# Completing a square for each off-diagonal term: 2 electrons in 4 orbitals of AlH²⁺ at 3.05 Å

AlH²⁺, with its nuclei 3.05 Å apart along z. We keep 2 electrons in 4 localized RHF/cc-pVTZ orbitals, and freeze the other 10. Filled in the mean field: 1 = s(Al). Empty: 2 = s(H), 3 = px(Al), 4 = py(Al). Only the repulsion integrals that round to at least 20 millihartree in size are kept, and the mean field of the others is included in h.

H = Σ h_pq E_pq + ½ Σ (pq|rs) (E_pq E_rs − δ_qr E_ps), where E_pq = a†_p↑ a_q↑ + a†_p↓ a_q↓. It is defined by these rounded integrals, in units of 10 millihartree, with h_pq = h_qp and (pq|rs) = (qp|rs) = (rs|pq). Any others are zero.
h11 = −121, h22 = −101, h33 = −93, h44 = −93, h12 = 4
(11|11) = 34, (11|22) = 25, (11|33) = 30, (11|44) = 30, (22|22) = 61, (22|33) = 18, (22|44) = 18, (33|33) = 31, (33|44) = 28, (44|44) = 31
(12|12) = 6, (13|13) = 6, (14|14) = 6, (34|34) = 2
(11|12) = −4, (22|12) = 13, (33|12) = −5, (44|12) = −5
(13|23) = −2, (14|24) = −2

Proved bounds are rounded outwards, the gaps between them come from the printed numbers, and a number after “at most” is rounded up. Means, estimates and other approximate numbers below are rounded one at a time, so a list of them can miss its exact total in the last digit, and one that shows as zero may just be small. The bounds and gains that are used to compare choices come from unrounded coefficients, so a proof with rounded ones can differ from them. Choices that are combined are tuned again together, so their gains do not simply add.

The aim is to bound the lowest energy E with one up and one down electron from below, by using the Cauchy–Schwarz inequality to trade every term that moves electrons for terms that only count them.

## A trial state

H is small enough to diagonalize numerically, so we use the ground state and its energy to choose a short trial state, allowing up to nine configurations and 30 determinants in all. For an upper bound, mix these configurations, where |↑↓00⟩ means a†_1↑ a†_2↓ acting on the vacuum, and so on:
φ1 = |2000⟩
φ2 = |0020⟩ + |0002⟩
φ3 = |0200⟩
φ4 = |↑↓00⟩ − |↓↑00⟩
The determinant |2000⟩ has the energy −2·121 + 34 = −208. By the Slater–Condon rules, the lower triangle of ⟨φi|H + 208|φj⟩ is
φ1: 0
φ2: 12, 110
φ3: 6, 0, 67
φ4: 0, −8, 34, 34
Take ψ = 50 φ1 − 5 φ2 − 7 φ3 + 5 φ4. Then ⟨ψ|H + 208|ψ⟩ = −5297 and ⟨ψ|ψ⟩ = 2649, so E ≤ −208 − 5297/2649 ≤ −209.99.

## The terms to pay for

Write a1 = a_1↑ and b1 = a_1↓, x1 = a1†a1 and y1 = b1†b1 for their occupations, x1′ = 1 − x1, and so on. Let D be the part of H that is diagonal in these occupations. The ground state can be taken even or odd under reversing all spins. Then a term and its mirror image have the same mean, so we add their coefficients, and we average over each determinant and its mirror image. Measured from −208, D has the values
|2000⟩ 0, |↑↓00⟩ 11, |↑0↓0⟩ 24, |↑00↓⟩ 24, |0↑↓0⟩ 32, |0↑0↓⟩ 32, |00↑↓⟩ 50, |0020⟩ 53, |0002⟩ 53, |0200⟩ 67

The amplitude of a single hop can depend on the other occupations. Wherever the hop can act, we can rewrite it by using x + x′ = 1 and the fixed numbers of electrons: the x add up to 1 and the y add up to 1. We choose the form whose pieces will be cheapest, which usually means factors that are rarely 1 in ψ:
a2†a1: 8 − 8 y1 + 26 y2 − 6 x3 − 10 y3 − 6 x4 − 10 y4 becomes 34 y2 − 2 y3 − 2 y4

The rest of H is then Σ t (X + X†), with these terms.

| term | X | t | 2t ⟨X⟩ in ψ |
| --- | --- | --- | --- |
| 1 | a1†b2†b1a2 | 6 | 0.11 |
| 2 | a1†b3†b1a3 | 6 | 0.00 |
| 3 | a1†b4†b1a4 | 6 | 0.00 |
| 4 | a2†b2†b1a1 | 6 | −1.59 |
| 5 | a2†b3†b1a3 | −4 | 0.00 |
| 6 | a2†b4†b1a4 | −4 | 0.00 |
| 7 | a3†b3†b1a1 | 6 | −1.13 |
| 8 | a3†b3†b1a2 | −4 | 0.08 |
| 9 | a3†b4†b3a4 | 2 | 0.00 |
| 10 | a4†b4†b1a1 | 6 | −1.13 |
| 11 | a4†b4†b1a2 | −4 | 0.08 |
| 12 | a4†b4†b3a3 | 2 | 0.04 |
| 13 | y2a2†a1 | 34 | −0.90 |
| 14 | y3a2†a1 | −2 | 0.00 |
| 15 | y4a2†a1 | −2 | 0.00 |

## Choosing how to factor each term

If X = ±A†B, and α and β are positive with αβ ≥ t², then
α A†A + β B†B + t (X + X†) = (αA ± tB)†(αA ± tB)/α + (β − t²/α) B†B ≥ 0.
So the term can be traded for −α A†A − β B†B, which is diagonal. In a state where these two have the means p and q, the best ratio is α/β = q/p, and the trade costs 2|t| √(pq). We want the factoring with the smallest pq, among those with at most two fermion operators in each factor. To estimate p and q, use ψ, adding 0.001 to the probability of every determinant, without normalizing again, so that none is free.

Term 1, a1†b2†b1a2:
(b2a1)†(b1a2): ⟨x1y2⟩ ≈ 0.01044 and ⟨x2y1⟩ ≈ 0.01044, which costs about 0.13
−(b1†a1)†(b2†a2): ⟨x1y1′⟩ ≈ 0.0124 and ⟨x2y2′⟩ ≈ 0.0124, which costs about 0.15
(a2†a1)†(b2†b1): ⟨x1x2′⟩ ≈ 0.9572 and ⟨y1y2′⟩ ≈ 0.9572, which costs about 11.49
(b1†b2)†(a1†a2): ⟨y1′y2⟩ ≈ 0.032 and ⟨x1′x2⟩ ≈ 0.032, which costs about 0.38
−(a2†b2)†(a1†b1): ⟨x2′y2⟩ ≈ 0.0124 and ⟨x1′y1⟩ ≈ 0.0124, which costs about 0.15
(a2†b1†)†(a1†b2†): ⟨x2′y1′⟩ ≈ 0.0373 and ⟨x1′y2′⟩ ≈ 0.0373, which costs about 0.45
Take (b2a1)†(b1a2).

Term 4, a2†b2†b1a1:
(b2a2)†(b1a1): ⟨x2y2⟩ ≈ 0.0195 and ⟨x1y1⟩ ≈ 0.9448, which costs about 1.63
−(b1†a2)†(b2†a1): ⟨x2y1′⟩ ≈ 0.0215 and ⟨x1y2′⟩ ≈ 0.9468, which costs about 1.71
(a1†a2)†(b2†b1): ⟨x1′x2⟩ ≈ 0.032 and ⟨y1y2′⟩ ≈ 0.957, which costs about 2.10
(b1†b2)†(a2†a1): ⟨y1′y2⟩ ≈ 0.032 and ⟨x1x2′⟩ ≈ 0.957, which costs about 2.10
−(a1†b2)†(a2†b1): ⟨x1′y2⟩ ≈ 0.0215 and ⟨x2′y1⟩ ≈ 0.9468, which costs about 1.71
(a1†b1†)†(a2†b2†): ⟨x1′y1′⟩ ≈ 0.0464 and ⟨x2′y2′⟩ ≈ 0.9716, which costs about 2.55
Take (b2a2)†(b1a1).

Term 8, a3†b3†b1a2:
(b3a3)†(b1a2): ⟨x3y3⟩ ≈ 0.010 and ⟨x2y1⟩ ≈ 0.010, which costs about 0.08
−(b1†a3)†(b3†a2): ⟨x3y1′⟩ ≈ 0.0124 and ⟨x2y3′⟩ ≈ 0.0309, which costs about 0.16
(a2†a3)†(b3†b1): ⟨x2′x3⟩ ≈ 0.0134 and ⟨y1y3′⟩ ≈ 0.9572, which costs about 0.91
(b1†b3)†(a3†a2): ⟨y1′y3⟩ ≈ 0.0134 and ⟨x2x3′⟩ ≈ 0.0319, which costs about 0.17
−(a2†b3)†(a3†b1): ⟨x2′y3⟩ ≈ 0.0124 and ⟨x3′y1⟩ ≈ 0.9562, which costs about 0.87
(a2†b1†)†(a3†b3†): ⟨x2′y1′⟩ ≈ 0.037 and ⟨x3′y3′⟩ ≈ 1.000, which costs about 1.54
Take (b3a3)†(b1a2).

Term 13, y2a2†a1:
(b2a2)†(b2a1): ⟨x2y2⟩ ≈ 0.0195 and ⟨x1y2⟩ ≈ 0.0104, which costs about 0.97
−(a1†b2)†(a2†b2): ⟨x1′y2⟩ ≈ 0.0215 and ⟨x2′y2⟩ ≈ 0.0124, which costs about 1.11
(y2)†(a2†a1): ⟨y2⟩ ≈ 0.03194 and ⟨x1x2′⟩ ≈ 0.95719, which costs about 11.89
(a1†a2)†(y2): ⟨x1′x2⟩ ≈ 0.0319 and ⟨y2⟩ ≈ 0.0319, which costs about 2.17
Take (b2a2)†(b2a1).

## Balancing the squares

Factor the other terms by the same rule. The bound will be the lowest value of what is left of D, so no determinant may be lowered too far. Each proof is tuned with a small margin for rounding and a slight preference for small α and β, which can lower its bound a little. With the ratios that suit ψ, |↑↓00⟩ would be left at about −22.2. Shifting the ratios numerically, to make the lowest value as high as possible, gives these.

| term | t | X | α A†A | β B†B | slack in ψ |
| --- | --- | --- | --- | --- | --- |
| 1 | 6 | (b2a1)†(b1a2) | 6 x1y2 | 6 x2y1 | 0.23 |
| 2 | 6 | (b3a1)†(b1a3) | 6 x1y3 | 6 x3y1 | 0.00 |
| 3 | 6 | (b4a1)†(b1a4) | 6 x1y4 | 6 x4y1 | 0.00 |
| 4 | 6 | (b2a2)†(b1a1) | 11.3 x2y2 | 3.19 x1y1 | 1.63 |
| 5 | −4 | (b3a2)†(b1a3) | 4 x2y3 | 4 x3y1 | 0.00 |
| 6 | −4 | (b4a2)†(b1a4) | 4 x2y4 | 4 x4y1 | 0.00 |
| 7 | 6 | (b3a3)†(b1a1) | 34.3 x3y3 | 1.05 x1y1 | 0.18 |
| 8 | −4 | (b3a3)†(b1a2) | 21 x3y3 | 0.77 x2y1 | 0.28 |
| 9 | 2 | (b4a3)†(b3a4) | 2 x3y4 | 2 x4y3 | 0.00 |
| 10 | 6 | (b4a4)†(b1a1) | 34.3 x4y4 | 1.05 x1y1 | 0.18 |
| 11 | −4 | (b4a4)†(b1a2) | 21 x4y4 | 0.77 x2y1 | 0.28 |
| 12 | 2 | (b4a4)†(b3a3) | 2 x4y4 | 2 x3y3 | 0.08 |
| 13 | 34 | (b2a2)†(b2a1) | 60.7 x2y2 | 19.05 x1y2 | 0.40 |
| 14 | −2 | (b3a2)†(b3a1) | 2 x2y3 | 2 x1y3 | 0.00 |
| 15 | −2 | (b4a2)†(b4a1) | 2 x2y4 | 2 x1y4 | 0.00 |

What is left of D is
|2000⟩ −5.29, |↑↓00⟩ −5.295, |↑0↓0⟩ 15, |↑00↓⟩ 15, |0↑↓0⟩ 29, |0↑0↓⟩ 29, |00↑↓⟩ 48, |0020⟩ −4.3, |0002⟩ −4.3, |0200⟩ −5
Its lowest value gives E ≥ −208 − 5.295 = −213.295. That is at most 3.31 below the upper bound. The slacks in the table account for 3.26, and determinants that are left above the lowest for 0.03. Rounding accounts for the remaining 0.02.

## Looking for better squares

No ratios can do much better with these squares, because they can't rule out a mixture of determinants with about these probabilities, each including its mirror image, in which the terms lower the energy by as much as the squares allow:
|2000⟩ 0.322, |↑↓00⟩ 0.570, |0020⟩ 0.0097, |0002⟩ 0.0097, |0200⟩ 0.089
These are rounded, and any under 0.000001 are left out, so they may not add up to exactly 1.

A new square can help only if it rules that mixture out.
- Another factoring can help only if its pq is smaller for the mixture.
- Putting 1 = a†a + aa† between A† and B, for any spin orbital, gives factors with one more fermion operator, which lower fewer determinants.
- A square of two products lets its term lower the energy, whatever its sign in ψ. If the term doesn't really lower the energy, add a third product that cancels the other two on ψ. Its cross terms change other terms' coefficients.

For each term, we scan all the other factorings, and all the ways to insert 1 just once in its present factoring, to find which cost least for the mixture. We also scan the terms' factors for a third product that cancels well. The candidates are the most promising few of each kind, judged by their costs and by the terms' signs in ψ.

With the best unrounded ratios, the squares so far give about −213.24. Here are the candidates that the scan picks, with costs from the unrounded probabilities, and each with the rise from that when all the ratios are balanced again (computed, not proved).
1. Factor some of term 1 as −(b1†a1)†(b2†a2). Its cost for the mixture goes from 3.42 to 3.42. Rise: 0.00.
2. Square b2a1 + b1a2 + 1.4 b2a2 for term 1. That term's full cost for the mixture is 3.42, and it contributes 0.11 in ψ. Rise: 2.54.
3. Factor some of term 2 as −(b1†a1)†(b3†a3). Its cost for the mixture goes from 0.00 to 0.00. Rise: 0.00.
4. Square b3a3 − b1a2 + 2 b2a1 for term 8. That term's full cost for the mixture is 0.42, and it contributes 0.08 in ψ. Rise: 0.00.
5. Square b2a2 + b2a1 + 0.4 b1a2 for term 13. That term's full cost for the mixture is 10.83, and it contributes −0.90 in ψ. Rise: 2.43.
We add them in turn, largest rise first, and keep up to four that each gain more than 0.03 plus 6% of the gap to the upper bound, both alone and on top of those already kept. If together they close less than 15% of that gap, we keep none.
Take candidate 2, for a bound of about −210.70.

We scan again, and try five candidates, but none raises the bound by as much as 0.01 (computed, not proved).

## The improved proof

With |A|² = A†A, subtract
6|b2a1 + b1a2 + 1.4 b2a2|², which takes 6 x1y2 + 6 x2y1 + 11.76 x2y2 from D
That leaves t = 0 for term 1 and t = 17.2 for term 13.

| term | t | X | α A†A | β B†B | slack in ψ |
| --- | --- | --- | --- | --- | --- |
| 2 | 6 | (b3a1)†(b1a3) | 6 x1y3 | 6 x3y1 | 0.00 |
| 3 | 6 | (b4a1)†(b1a4) | 6 x1y4 | 6 x4y1 | 0.00 |
| 4 | 6 | (b2a2)†(b1a1) | 32.1 x2y2 | 1.13 x1y1 | 0.07 |
| 5 | −4 | (b3a2)†(b1a3) | 4 x2y3 | 4 x3y1 | 0.00 |
| 6 | −4 | (b4a2)†(b1a4) | 4 x2y4 | 4 x4y1 | 0.00 |
| 7 | 6 | (b3a3)†(b1a1) | 45 x3y3 | 0.8 x1y1 | 0.05 |
| 8 | −4 | (b3a3)†(b1a2) | 8.38 x3y3 | 1.91 x2y1 | 0.17 |
| 9 | 2 | (b4a3)†(b3a4) | 2 x3y4 | 2 x4y3 | 0.00 |
| 10 | 6 | (b4a4)†(b1a1) | 45 x4y4 | 0.8 x1y1 | 0.05 |
| 11 | −4 | (b4a4)†(b1a2) | 8.38 x4y4 | 1.91 x2y1 | 0.17 |
| 12 | 2 | (b4a4)†(b3a3) | 2 x4y4 | 2 x3y3 | 0.08 |
| 13 | 17.2 | (b2a2)†(b2a1) | 25.6 x2y2 | 11.56 x1y2 | 0.13 |
| 14 | −2 | (b3a2)†(b3a1) | 2 x2y3 | 2 x1y3 | 0.00 |
| 15 | −2 | (b4a2)†(b4a1) | 2 x2y4 | 2 x1y4 | 0.00 |

What is left of D is
|2000⟩ −2.73, |↑↓00⟩ −2.69, |↑0↓0⟩ 15, |↑00↓⟩ 15, |0↑↓0⟩ 29, |0↑0↓⟩ 29, |00↑↓⟩ 48, |0020⟩ −2.38, |0002⟩ −2.38, |0200⟩ −2.46
Its lowest value gives E ≥ −208 − 2.73 = −210.73. That is at most 0.74 below the upper bound. The slacks in the table account for 0.72, the squares of three products for 0.00, and determinants that are left above the lowest for 0.01. Rounding accounts for the remaining 0.01.

## Result

So −210.73 ≤ E ≤ −209.99 is proved for this Hamiltonian. The window is 0.74 wide (about 7.4 millihartree), against the 1.99 by which the upper bound lies below the lowest determinant. Diagonalizing in floating point gives E ≈ −210.00, which isn't part of the proof.

# The same method for 4 electrons in 4 orbitals of ketene

Ketene (C₂H₂O, SMILES C=C=O, with its heavy atoms numbered from the left). It lies in the yz plane. Bond lengths in Å: C1–C2 1.29; C2–O 1.16. We keep 4 electrons in 4 localized RHF/6-31G* orbitals, and freeze the other 18. Filled in the mean field: 1 = πy(C2–O), 2 = πx(C1–C2). Empty: 3 = πy*(C2–O), 4 = πx*(C1–C2–O). Only the repulsion integrals that round to at least 20 millihartree in size are kept, and the mean field of the others is included in h.

H = Σ h_pq E_pq + ½ Σ (pq|rs) (E_pq E_rs − δ_qr E_ps), where E_pq = a†_p↑ a_q↑ + a†_p↓ a_q↓. It is defined by these rounded integrals, in units of 10 millihartree, with h_pq = h_qp and (pq|rs) = (qp|rs) = (rs|pq). Any others are zero.
h11 = −181, h22 = −150, h33 = −142, h44 = −129, h13 = −3, h24 = 15
(11|11) = 63, (11|22) = 30, (11|33) = 53, (11|44) = 41, (22|22) = 48, (22|33) = 38, (22|44) = 45, (33|33) = 57, (33|44) = 47, (44|44) = 50
(13|13) = 14, (24|24) = 12, (34|34) = 2
(11|13) = −11, (11|24) = −9, (22|13) = 7, (22|24) = 2, (33|13) = 2, (33|24) = −10, (44|13) = 4, (44|24) = −4

The aim is to bound the lowest energy E with two up and two down electrons from below, by using the Cauchy–Schwarz inequality to trade every term that moves electrons for terms that only count them.

## A trial state

H is small enough to diagonalize numerically, so we use the ground state and its energy to choose a short trial state, allowing up to nine configurations and 30 determinants in all. For an upper bound, mix these configurations, where |↑2↓0⟩ means a†_1↑ a†_2↑ a†_2↓ a†_3↓ acting on the vacuum, and so on:
φ1 = |2200⟩
φ2 = |0220⟩
φ3 = |2002⟩
φ4 = |↑2↓0⟩ − |↓2↑0⟩
φ5 = |0022⟩
The determinant |2200⟩ has the energy −2·181 − 2·150 + 63 + 48 + 4·30 = −431. By the Slater–Condon rules, the lower triangle of ⟨φi|H + 431|φj⟩ is
φ1: 0
φ2: 14, 104
φ3: 12, 0, 88
φ4: 0, 26, 0, 118
φ5: 0, 12, 14, 0, 180
Take ψ = 100 φ1 − 14 φ2 − 13 φ3 + 3 φ4 + 2 φ5. Then ⟨ψ|H + 431|ψ⟩ = −36946 and ⟨ψ|ψ⟩ = 10387, so E ≤ −431 − 36946/10387 ≤ −434.55.

## The terms to pay for

The ground state can be taken even or odd under reversing all spins. Then a term and its mirror image have the same mean, so we add their coefficients, and we average over each determinant and its mirror image. Measured from −431, D has the values
|2200⟩ 0, |2↑↓0⟩ 30, |2↑0↓⟩ 40, |↑2↓0⟩ 45, |↑20↓⟩ 48, |↑↓↑↓⟩ 57, |↑↓20⟩ 71, |↑↑↓↓⟩ 81, |20↑↓⟩ 82, |↑↓02⟩ 82, |↑↓↓↑⟩ 83, |2002⟩ 88, |2020⟩ 89, |0220⟩ 104, |02↑↓⟩ 109, |↑02↓⟩ 119, |0202⟩ 127, |↑0↓2⟩ 127, |0↑2↓⟩ 138, |0↑↓2⟩ 139, |0022⟩ 180

The amplitude of a single hop can depend on the other occupations. Wherever the hop can act, we can rewrite it by using x + x′ = 1 and the fixed numbers of electrons: the x add up to 2 and the y add up to 2. We choose the form whose pieces will be cheapest, which usually means factors that are rarely 1 in ψ:
a3†a1: −6 − 22 y1 + 14 x2 + 14 y2 + 4 y3 + 8 x4 + 8 y4 becomes 26 y1′ − 6 x2′ − 10 y2′ + 4 y4
a4†a2: 30 − 18 x1 − 18 y1 + 4 y2 − 20 x3 − 20 y3 − 8 y4 becomes −2 x1′ − 22 y2′ − 2 y3 − 2 y4′ + 8 y4

The rest of H is then Σ t (X + X†), with these terms.

| term | X | t | 2t ⟨X⟩ in ψ |
| --- | --- | --- | --- |
| 1 | a1†b3†b1a3 | 14 | 0.02 |
| 2 | a2†b4†b2a4 | 12 | 0.00 |
| 3 | a3†b3†b1a1 | 14 | −3.84 |
| 4 | a3†b4†b3a4 | 2 | 0.00 |
| 5 | a4†b4†b2a2 | 12 | −3.07 |
| 6 | a4†b4†b3a3 | 2 | 0.00 |
| 7 | y1′a3†a1 | 26 | −0.21 |
| 8 | x2′a3†a1 | −6 | 0.00 |
| 9 | y2′a3†a1 | −10 | 0.00 |
| 10 | y4a3†a1 | 4 | 0.00 |
| 11 | x1′a4†a2 | −2 | 0.00 |
| 12 | y2′a4†a2 | −22 | 0.00 |
| 13 | y3a4†a2 | −2 | 0.00 |
| 14 | y4a4†a2 | 8 | 0.00 |
| 15 | y4′a4†a2 | −2 | 0.00 |

## Choosing how to factor each term

Term 1, a1†b3†b1a3:
(b3a1)†(b1a3): ⟨x1y3⟩ ≈ 0.010 and ⟨x3y1⟩ ≈ 0.010, which costs about 0.28
−(b1†a1)†(b3†a3): ⟨x1y1′⟩ ≈ 0.010 and ⟨x3y3′⟩ ≈ 0.010, which costs about 0.28
(a3†a1)†(b3†b1): ⟨x1x3′⟩ ≈ 0.9919 and ⟨y1y3′⟩ ≈ 0.9919, which costs about 27.77
(b1†b3)†(a1†a3): ⟨y1′y3⟩ ≈ 0.032 and ⟨x1′x3⟩ ≈ 0.032, which costs about 0.90
−(a3†b3)†(a1†b1): ⟨x3′y3⟩ ≈ 0.010 and ⟨x1′y1⟩ ≈ 0.010, which costs about 0.28
(a3†b1†)†(a1†b3†): ⟨x3′y1′⟩ ≈ 0.010 and ⟨x1′y3′⟩ ≈ 0.010, which costs about 0.28
Take (b3a1)†(b1a3).

Term 3, a3†b3†b1a1:
(b3a3)†(b1a1): ⟨x3y3⟩ ≈ 0.0283 and ⟨x1y1⟩ ≈ 0.9880, which costs about 4.68
−(b1†a3)†(b3†a1): ⟨x3y1′⟩ ≈ 0.0283 and ⟨x1y3′⟩ ≈ 0.9880, which costs about 4.68
(a1†a3)†(b3†b1): ⟨x1′x3⟩ ≈ 0.0321 and ⟨y1y3′⟩ ≈ 0.9919, which costs about 5.00
(b1†b3)†(a3†a1): ⟨y1′y3⟩ ≈ 0.0321 and ⟨x1x3′⟩ ≈ 0.9919, which costs about 5.00
−(a1†b3)†(a3†b1): ⟨x1′y3⟩ ≈ 0.0283 and ⟨x3′y1⟩ ≈ 0.9880, which costs about 4.68
(a1†b1†)†(a3†b3†): ⟨x1′y1′⟩ ≈ 0.0283 and ⟨x3′y3′⟩ ≈ 0.9880, which costs about 4.68
Take (b3a3)†(b1a1).

Term 5, a4†b4†b2a2:
(b4a4)†(b2a2): ⟨x4y4⟩ ≈ 0.0257 and ⟨x2y2⟩ ≈ 0.9923, which costs about 3.83
−(b2†a4)†(b4†a2): ⟨x4y2′⟩ ≈ 0.0257 and ⟨x2y4′⟩ ≈ 0.9923, which costs about 3.83
(a2†a4)†(b4†b2): ⟨x2′x4⟩ ≈ 0.02866 and ⟨y2y4′⟩ ≈ 0.99534, which costs about 4.05
(b2†b4)†(a4†a2): ⟨y2′y4⟩ ≈ 0.02866 and ⟨x2x4′⟩ ≈ 0.99534, which costs about 4.05
−(a2†b4)†(a4†b2): ⟨x2′y4⟩ ≈ 0.0257 and ⟨x4′y2⟩ ≈ 0.9923, which costs about 3.83
(a2†b2†)†(a4†b4†): ⟨x2′y2′⟩ ≈ 0.0257 and ⟨x4′y4′⟩ ≈ 0.9923, which costs about 3.83
Take (b4a4)†(b2a2).

Term 7, y1′a3†a1:
(b1†a3)†(b1†a1): ⟨x3y1′⟩ ≈ 0.028 and ⟨x1y1′⟩ ≈ 0.010, which costs about 0.87
−(a1†b1†)†(a3†b1†): ⟨x1′y1′⟩ ≈ 0.028 and ⟨x3′y1′⟩ ≈ 0.010, which costs about 0.87
(y1′)†(a3†a1): ⟨y1′⟩ ≈ 0.0381 and ⟨x1x3′⟩ ≈ 0.9919, which costs about 10.11
(a1†a3)†(y1′): ⟨x1′x3⟩ ≈ 0.0321 and ⟨y1′⟩ ≈ 0.0381, which costs about 1.82
Take (b1†a3)†(b1†a1).

Term 9, y2′a3†a1:
(b2†a3)†(b2†a1): ⟨x3y2′⟩ ≈ 0.0094 and ⟨x1y2′⟩ ≈ 0.0253, which costs about 0.31
−(a1†b2†)†(a3†b2†): ⟨x1′y2′⟩ ≈ 0.0094 and ⟨x3′y2′⟩ ≈ 0.0253, which costs about 0.31
(y2′)†(a3†a1): ⟨y2′⟩ ≈ 0.0347 and ⟨x1x3′⟩ ≈ 0.9919, which costs about 3.71
(a1†a3)†(y2′): ⟨x1′x3⟩ ≈ 0.032 and ⟨y2′⟩ ≈ 0.035, which costs about 0.67
Take (b2†a3)†(b2†a1).

## Balancing the squares

Factor the other terms by the same rule. With the ratios that suit ψ, |↑↓20⟩ would be left at about −85.3. Shifting the ratios numerically, to make the lowest value as high as possible, gives these.

| term | t | X | α A†A | β B†B | slack in ψ |
| --- | --- | --- | --- | --- | --- |
| 1 | 14 | (b3a1)†(b1a3) | 14 x1y3 | 14 x3y1 | 0.05 |
| 2 | 12 | (b4a2)†(b2a4) | 12 x2y4 | 12 x4y2 | 0.00 |
| 3 | 14 | (b3a3)†(b1a1) | 28.8 x3y3 | 6.81 x1y1 | 3.38 |
| 4 | 2 | (b4a3)†(b3a4) | 2 x3y4 | 2 x4y3 | 0.00 |
| 5 | 12 | (b4a4)†(b2a2) | 31.8 x4y4 | 4.53 x2y2 | 1.92 |
| 6 | 2 | (b4a4)†(b3a3) | 2.61 x4y4 | 1.54 x3y3 | 0.07 |
| 7 | 26 | (b1†a3)†(b1†a1) | 31.7 x3y1′ | 21.33 x1y1′ | 0.42 |
| 8 | −6 | (a1†a2†)†(a2†a3†) | 16.3 x1′x2′ | 2.21 x2′x3′ | 0.04 |
| 9 | −10 | (b2†a3)†(b2†a1) | 5.32 x3y2′ | 18.8 x1y2′ | 0.31 |
| 10 | 4 | (b4a3)†(b4a1) | 10.5 x3y4 | 1.53 x1y4 | 0.03 |
| 11 | −2 | −(a1†a2†)†(a1†a4†) | 6.1 x1′x2′ | 0.66 x1′x4′ | 0.02 |
| 12 | −22 | (b2†a4)†(b2†a2) | 30 x4y2′ | 16.14 x2y2′ | 0.50 |
| 13 | −2 | (b3a4)†(b3a2) | 5.5 x4y3 | 0.73 x2y3 | 0.02 |
| 14 | 8 | (b4a4)†(b4a2) | 5.48 x4y4 | 11.7 x2y4 | 0.09 |
| 15 | −2 | (b4†a4)†(b4†a2) | 14 x4y4′ | 0.29 x2y4′ | 0.29 |

What is left of D is
|2200⟩ −11.63, |2↑↓0⟩ −8.79, |2↑0↓⟩ −11, |↑2↓0⟩ 14.82, |↑20↓⟩ 7.045, |↑↓↑↓⟩ −10.86, |↑↓20⟩ −11.425, |↑↑↓↓⟩ 1.685, |20↑↓⟩ 5.86, |↑↓02⟩ −11.345, |↑↓↓↑⟩ 11.32, |2002⟩ −11.24, |2020⟩ −0.27, |0220⟩ 35.75, |02↑↓⟩ 52.93, |↑02↓⟩ −10.54, |0202⟩ 46.88, |↑0↓2⟩ −2.685, |0↑2↓⟩ 18.485, |0↑↓2⟩ 20.775, |0022⟩ 0.35
Its lowest value gives E ≥ −431 − 11.63 = −442.63. That is at most 8.08 below the upper bound. The slacks in the table account for 7.14, and determinants that are left above the lowest for 0.95. Rounding accounts for the remaining −0.01.

## Looking for better squares

No ratios can do much better with these squares, because they can't rule out a mixture of determinants with about these probabilities, each including its mirror image, in which the terms lower the energy by as much as the squares allow:
|2200⟩ 0.716, |2↑0↓⟩ 0.0075, |↑↓↑↓⟩ 0.0039, |↑↓20⟩ 0.156, |↑↓02⟩ 0.086, |2002⟩ 0.014, |↑02↓⟩ 0.016
These are rounded, and any under 0.000001 are left out, so they may not add up to exactly 1.

With the best unrounded ratios, the squares so far give about −442.53. Here are the candidates that the scan picks, with costs from the unrounded probabilities, and each with the rise from that when all the ratios are balanced again (computed, not proved).
1. Insert x3 + x3′ in term 1, for −(a3†b3a1)†(x3b1). Its cost for the mixture goes from 2.41 to 0.00. Rise: 1.42.
2. Factor some of term 3 as (a1†b1†)†(a3†b3†). Its cost for the mixture goes from 9.98 to 0.00. Rise: 2.94.
3. Insert x1 + x1′ in term 3, for −(a1†b3a3)†(x1b1). Its cost for the mixture goes from 9.98 to 7.06. Rise: 2.56.
4. Factor some of term 7 as −(a1†b1†)†(a3†b1†). Its cost for the mixture goes from 5.59 to 0.00. Rise: 2.49.
5. Insert x1 + x1′ in term 7, for −(a1†b1†a3)†(x1b1†). Its cost for the mixture goes from 5.59 to 0.00. Rise: 2.29.
Take candidate 2, for a bound of about −439.59.

What can't be ruled out now is a mixture of determinants with about these probabilities, each including its mirror image, in which the terms lower the energy by as much as the squares allow:
|2200⟩ 0.800, |2↑0↓⟩ 0.013, |↑↓20⟩ 0.0072, |↑↓02⟩ 0.136, |0↑2↓⟩ 0.037, |0022⟩ 0.0062
These are rounded, and any under 0.000001 are left out, so they may not add up to exactly 1.

With the best unrounded ratios, the squares so far give about −439.59. Here are the candidates that the scan picks, with costs from the unrounded probabilities, and each with the rise from that when all the ratios are balanced again (computed, not proved).
1. Factor some of term 5 as (a2†b2†)†(a4†b4†). Its cost for the mixture goes from 8.09 to 1.69. Rise: 2.10.
2. Insert x1 + x1′ in term 5, for (b4a4a1)†(b2a2a1) + (a1†b4a4)†(a1†b2a2). Its cost for the mixture goes from 8.09 to 5.59. Rise: 1.64.
3. Insert y3 + y3′ in term 7, for (b1†b3a3)†(b1†b3a1) + (b1†b3†a3)†(b1†b3†a1). Its cost for the mixture goes from 3.02 to 0.68. Rise: 0.21.
4. Factor some of term 12 as −(a2†b2†)†(a4†b2†). Its cost for the mixture goes from 3.72 to 0.59. Rise: 1.39.
5. Insert x2 + x2′ in term 12, for −(a2†b2†a4)†(x2b2†). Its cost for the mixture goes from 3.72 to 1.08. Rise: 1.27.
Take candidates 1 and 2, for a bound of about −437.10.

We allow only two rounds, so we stop here.

## The improved proof

| term | t | X | α A†A | β B†B | slack in ψ |
| --- | --- | --- | --- | --- | --- |
| 1 | 14 | (b3a1)†(b1a3) | 14 x1y3 | 14 x3y1 | 0.05 |
| 2 | 12 | (b4a2)†(b2a4) | 12 x2y4 | 12 x4y2 | 0.00 |
| 3 | 0.4 | (b3a3)†(b1a1) | 1.9 x3y3 | 0.09 x1y1 | 0.01 |
| 3 | 13.6 | (a1†b1†)†(a3†b3†) | 65.6 x1′y1′ | 2.82 x3′y3′ | 0.29 |
| 4 | 2 | (b4a3)†(b3a4) | 2 x3y4 | 2 x4y3 | 0.00 |
| 5 | 7.4 | (a2†b2†)†(a4†b4†) | 32.1 x2′y2′ | 1.71 x4′y4′ | 0.32 |
| 5 | 4.6 | (b4a4a1)†(b2a2a1) | 20 x1x4y4 | 1.06 x1x2y2 | 0.20 |
| 5 | 4.6 | (a1†b4a4)†(a1†b2a2) | 3.77 x1′x4y4 | 5.62 x1′x2y2 | 0.09 |
| 6 | 2 | (b4a4)†(b3a3) | 1.86 x4y4 | 2.16 x3y3 | 0.07 |
| 7 | 26 | (b1†a3)†(b1†a1) | 17.56 x3y1′ | 38.5 x1y1′ | 0.16 |
| 8 | −6 | (a1†a2†)†(a2†a3†) | 9.15 x1′x2′ | 3.94 x2′x3′ | 0.07 |
| 9 | −10 | (b2†a3)†(b2†a1) | 15.2 x3y2′ | 6.58 x1y2′ | 0.11 |
| 10 | 4 | (b4a3)†(b4a1) | 4.89 x3y4 | 3.28 x1y4 | 0.06 |
| 11 | −2 | −(a1†a2†)†(a1†a4†) | 2 x1′x2′ | 2 x1′x4′ | 0.04 |
| 12 | −22 | (b2†a4)†(b2†a2) | 18 x4y2′ | 26.9 x2y2′ | 0.30 |
| 13 | −2 | (b3a4)†(b3a2) | 2 x4y3 | 2 x2y3 | 0.04 |
| 14 | 8 | (b4a4)†(b4a2) | 5.25 x4y4 | 12.2 x2y4 | 0.09 |
| 15 | −2 | (b4†a4)†(b4†a2) | 8.3 x4y4′ | 0.49 x2y4′ | 0.48 |

What is left of D is
|2200⟩ −6.17, |2↑↓0⟩ −3.785, |2↑0↓⟩ −5.51, |↑2↓0⟩ 4.21, |↑20↓⟩ −1.545, |↑↓↑↓⟩ −5.96, |↑↓20⟩ −0.095, |↑↑↓↓⟩ 0.545, |20↑↓⟩ −0.575, |↑↓02⟩ −3.225, |↑↓↓↑⟩ −1.965, |2002⟩ −5.92, |2020⟩ 1.26, |0220⟩ 4.96, |02↑↓⟩ −0.94, |↑02↓⟩ −3.49, |0202⟩ 5.88, |↑0↓2⟩ −0.865, |0↑2↓⟩ −5.54, |0↑↓2⟩ 1.17, |0022⟩ −5.44
Its lowest value gives E ≥ −431 − 6.17 = −437.17. That is at most 2.62 below the upper bound. The slacks in the table account for 2.38, and determinants that are left above the lowest for 0.23. Rounding accounts for the remaining 0.01.

## Result

So −437.17 ≤ E ≤ −434.55 is proved for this Hamiltonian. The window is 2.62 wide (about 26 millihartree), against the 3.55 by which the upper bound lies below the lowest determinant. Diagonalizing in floating point gives E ≈ −434.58, which isn't part of the proof.